Randomly cut springs in a harmonic ladder with unequal legs: the zero-point energy

Atoms of mass 1 (A) and 4 (B) on the infinite ladder with unequal legs (one leg of A sites and one of B sites) have one displacement x each. An A site (1/2 of all) has 2 AA bonds and 1 rung bond, and a B site has 2 BB bonds and 1 rung bond. A bond costs ½K(x_i − x_j)², with K = 2 (AA), 4 (BB) and 1 (rung). Independently, with probability 1/2, each AA bond is removed.
Bound the quantum ground-state energy per atom, e, with ħ = 1.

Bounds and ranges, including those in percent, are rounded outwards (lower ends down, upper ends up). Gaps and other percentages come from the printed bounds.

Let ξ = 1 or 0 be the factor on an AA bond's stiffness, so that ξ_k = ⟨ξᵏ⟩ = 1/2 for every k ≥ 1. With D the force-constant matrix in mass-weighted coordinates, e = ½ tr √D per atom. This is 0.87125 to 0.87131 if every ξ = 1, and 0.58312 to 0.58315 if every ξ = 0. It is jointly concave in the ξ's and, as a trace norm, jointly convex in their square roots. By Jensen's inequality, the uniform crystal with ξ = 1/2 gives e ≤ 0.7572, and that with ξ = 1/4 = ⟨√ξ⟩² gives e ≥ 0.6839. Raising one ξ lowers D^(−1/2), and with it the slope of e in any other, so e is also concave in the probability. Two pure domains thus give e ≥ 1/2 × 0.87125 + 1/2 × 0.58312 ≥ 0.7271.

At most μ₀ = 1 mode per atom can have ω > 0. The moments μ_k = tr Dᵏ per atom are sums over closed walks on the springs. Staying on one has the weight K(1/m_i + 1/m_j), and stepping to another at the same atom ±K/m. Using one AA bond j times brings a factor ξ_j:
μ₁ = 13/8 + 2ξ₁ = 21/8
μ₂ = 137/32 + 4ξ₁ + 8ξ₂ + 4ξ₁² = 361/32
μ₃ = 1813/128 + (15/2)ξ₁ + 24ξ₂ + 12ξ₁² + 32ξ₃ + 48ξ₁ξ₂ = 7797/128
μ₄ = 26577/512 + (37/2)ξ₁ + 56ξ₂ + 28ξ₁² + 128ξ₃ + 192ξ₁ξ₂ + 128ξ₄ + 256ξ₁ξ₃ + 144ξ₂² + 32ξ₁²ξ₂ = 192593/512

Now 2e sums ω over the modes, and μ_k sums ω²ᵏ. By Hölder's inequality, e ≤ ½√(μ₀μ₁) ≤ 0.8101 and e ≥ ½√(μ₁³/μ₂) ≥ 0.6331. Polynomials that are nonnegative for ω ≥ 0 and have no odd power beyond ω, summed over the modes, do better:
(ω − 1)²(ω − 2.5)²(ω² + 7ω + 14.75) = ω⁶ − 17ω⁴ + 138.1875ω² − 214.375ω + 92.1875 ≥ 0, so 428.75e ≤ 92.1875μ₀ + 138.1875μ₁ − 17μ₂ + μ₃, or e ≤ 0.7559.
ω(ω − 1.5)²(ω − 2.5)²(316ω³ + 2528ω² + 7201ω + 7680) = 316ω⁸ − 5597ω⁶ + 36387.25ω⁴ − 129135.9375ω² + 108000ω ≥ 0, so 216000e ≥ 129135.9375μ₁ − 36387.25μ₂ + 5597μ₃ − 316μ₄, or e ≥ 0.6970.

Such polynomials with n double roots need the moments up to μ_2n, and the best roots are Gauss nodes. The moments are exact, from an expansion in the fluctuations of ξ with the listed number of terms.
n | μ_2n/μ_(2n−1) | terms | e ≥ | e ≤ | gap/upper bound | seconds from n − 1 to n
2 | 6.18 | 43 | 0.698 | 0.755 | 7.5% | 0.002
3 | 7.13 | 123 | 0.7197 | 0.7434 | 3.2% | 0.003
4 | 7.61 | 312 | 0.7258 | 0.7399 | 1.9% | 0.004
5 | 7.87 | 736 | 0.7286 | 0.7378 | 1.2% | 0.006
6 | 8.02 | 1656 | 0.7302 | 0.7366 | 0.87% | 0.009
8 | 8.21 | 7684 | 0.7319 | 0.7356 | 0.50% | 0.04
10 | 8.32 | 33332 | 0.73279 | 0.73511 | 0.32% | 0.2
12 | 8.41 | 139460 | 0.73323 | 0.73485 | 0.22% | 0.9
14 | 8.47 | 571972 | 0.73350 | 0.73469 | 0.16% | 3
16 | 8.52 | 2319876 | 0.73368 | 0.73459 | 0.12% | 12
In all, 0.73368 ≤ e ≤ 0.73459.

The random mixture lies 0.8% to 1.1% above two pure domains. At other probabilities, with n = 15:
probability | μ₁ | μ₂ | e ≥ | e ≤ | excess over domains
0.1 | 3.425 | 18.32125 | 0.84457 | 0.84552 | 0.2% to 0.4%
0.25 | 3.125 | 15.53125 | 0.80412 | 0.80511 | 0.6% to 0.8%
0.75 | 2.125 | 7.53125 | 0.65961 | 0.66064 | 0.6% to 0.9%
0.9 | 1.825 | 5.52125 | 0.61373 | 0.61468 | 0.2% to 0.5%